Casimir bounds for Mn₅ as an edge-capped cubane

All 5 sites are Mn³⁺ (s = 2). H = Σ J Sᵢ·Sⱼ over 8 bonds (model values, cm⁻¹):
J = 20 on 1–5, 2–5
J = 4 on 1–2, 1–3, 1–4, 2–3, 2–4, 3–4
Bound E₀, the lowest of its 3125 energies, by splitting H into solvable pieces.

Bounds are rounded outwards (lower ones down, upper ones up). Gaps, the slack and its shares come from the printed numbers.

If H is a sum of pieces, E₀ is at least the sum of their lowest eigenvalues. S(A) sums the spins on the sites A, so S(A)² = Σ s(s+1) + 2Σ Sᵢ·Sⱼ. Two such spins of sizes a and b, coupled to c (written a ⊗ b → c), have S(A)·S(B) = [c(c+1) − a(a+1) − b(b+1)]/2. Images are under the 4 symmetries generated by (3 4) and (1 2).

Minimizing each bond, E₀ ≥ −6×4×2×(2 + 1) − 2×20×2×(2 + 1) = −384. That would need S₁·S(2,3,4,5) = −4×6 = −24, below its minimum −18.

A star is a site with some of its neighbours. A linear program shares the couplings among stars:
  2 S₁·S(2,3,4,5) ≥ −2×2×(8 + 1) = −36; likewise S₂·S(1,3,4,5)
  2 S₃·S(1,2,4) ≥ −2×2×(6 + 1) = −28; likewise S₄·S(1,2,3)
  18 S₅·S(1,2) ≥ −18×2×(4 + 1) = −180
Pairs in several pieces get their full J: 2×2 = 4 on 1–2, 1–3, 3–4; 18 + 2 = 20 on 1–5 (and pairs equivalent by symmetry). So E₀ ≥ −2×36 − 2×28 − 180 = −308. No weights do better: ⟨Sᵢ·Sⱼ⟩ = −5 on 1–2, 1–5, 2–5; −4 on 1–3, 1–4, 2–3, 2–4; −6 on 3–4 obeys all such inequalities at this energy. But it makes S(1,2,3,4)² = 24 + 2×(−5 − 4×4 − 6) = −30, below its minimum 0.

Adding triangles and tetrahedra:
  2 S(1,2,3,4)² ≥ 0
  20 S₅·S(1,2) ≥ −20×2×(4 + 1) = −200
Subtract the squares' s(s+1) terms, 8×6 = 48. So E₀ ≥ −200 − 48 = −248. Bicliques such as S(1,2)·S(3,4,5) gain nothing.

S(A)², S(B)² and S(A)·S(B) commute, so mixed pieces are solvable too, bonded or not:
  4 S₁·S(3,4,5) + (2/3) S(3,4,5)² is least at 2 ⊗ 6 → 4: 4×(−14) + (2/3)×42 = −28 [2 images]
  16 S₅·S(1,2) + 2 S(1,2)² is least at 2 ⊗ 4 → 2: 16×(−10) + 2×20 = −120
  −(8/3) S₅·S(3,4) + (2/3) S(3,4)² is least at 2 ⊗ 4 → 6: −(8/3)×8 + (2/3)×20 = −8
Pairs in several pieces get their full J: 16 + 4 = 20 on 1–5; 3×4/3 = 4 on 3–4; 2×4/3 − 8/3 = 0 on 3–5 (and pairs equivalent by symmetry). Subtract the squares' s(s+1) terms, (28/3)×6 = 56. So E₀ ≥ −2×28 − 120 − 8 − 56 = −240.

Any state's mean energy bounds E₀ from above. A collinear state with 3, 4, 5 down frustrates 1–2, 3–4 and gives −2×80 − 4×16 + 2×16 = −192. In a coupled state Sᵢ acts as gᵢS(A) (projection theorem), with g = 1 at first. Joining A to B adds the energy K times the product S(A)·S(B), where K = Σ J gᵢgⱼ over the bonds between them:
  Align S(1,2) to 4: g = 1/2, inner bonds 4×4 = 16.
  S(1,2) with S₅, 4 ⊗ 2 → 2: product (6 − 20 − 6)/2 = −10, K = 2×20×(1/2) = 20, energy −200; g scales by (20 − 10)/6 = 5/3 and −2/3.
  S₃ with S₄, 2 ⊗ 2 → 3: product (12 − 6 − 6)/2 = 0, K = 4, energy 0; g scales by 1/2 and 1/2.
  S(1,2,5) with S(3,4), 2 ⊗ 3 → 1: product (2 − 6 − 12)/2 = −8, K = 4×4×(1/2)×(5/6) = 20/3, energy −160/3.
So E₀ ≤ 16 − 200 − 160/3 = −712/3, with S = 1.

method | certified E₀ | relative gap to −238.10
8 bonds | ≥ −384.00 | 61%
+ 31 stars | ≥ −308.00 | 29%
+ 6 triangles and tetrahedra | ≥ −248.00 | 4.2%
+ 6 bicliques | ≥ −248.00 | 4.2%
4 pieces as above | ≥ −240.00 | 0.80%
SDP, ⟨O†O⟩ ≥ 0 for O linear in the spins (5 moments, <0.1 s) | ≥ −288.01 | 21%
SDP, O quadratic (27 moments, <0.1 s) | ≥ −238.30 | 0.084%
collinear | ≤ −192.00 | 19%
coupled | ≤ −237.33 | 0.32%
diagonalization (blocks ≤ 70, <0.1 s) | −238.11 to −238.10 | 0

Uncertified ⟨Sᵢ·Sⱼ⟩, averaged over images, in the ground state (coupled state in brackets): 4.00 (4.00) on 1–2, −3.42 (−3.33) on 1–3, −4.98 (−5.00) on 1–5, 0.00 (0.00) on 3–4. The last split's slack, −238.1 + 240 = 1.9, divides among its pieces by how far their means in that state (from unrounded correlations) exceed their minima:
piece | mean | minimum | share with images
−(8/3) S₅·S(3,4) + (2/3) S(3,4)² | −7.10 | −8 | 47%
16 S₅·S(1,2) + 2 S(1,2)² | −119.45 | −120 | 29%
4 S₁·S(3,4,5) + (2/3) S(3,4,5)² | −27.776 | −28 | 24%

Diagonalization finds S = 1 for the ground state. It puts other total spins, led by 2, above −236.46, so at least 1.64 cm⁻¹ higher.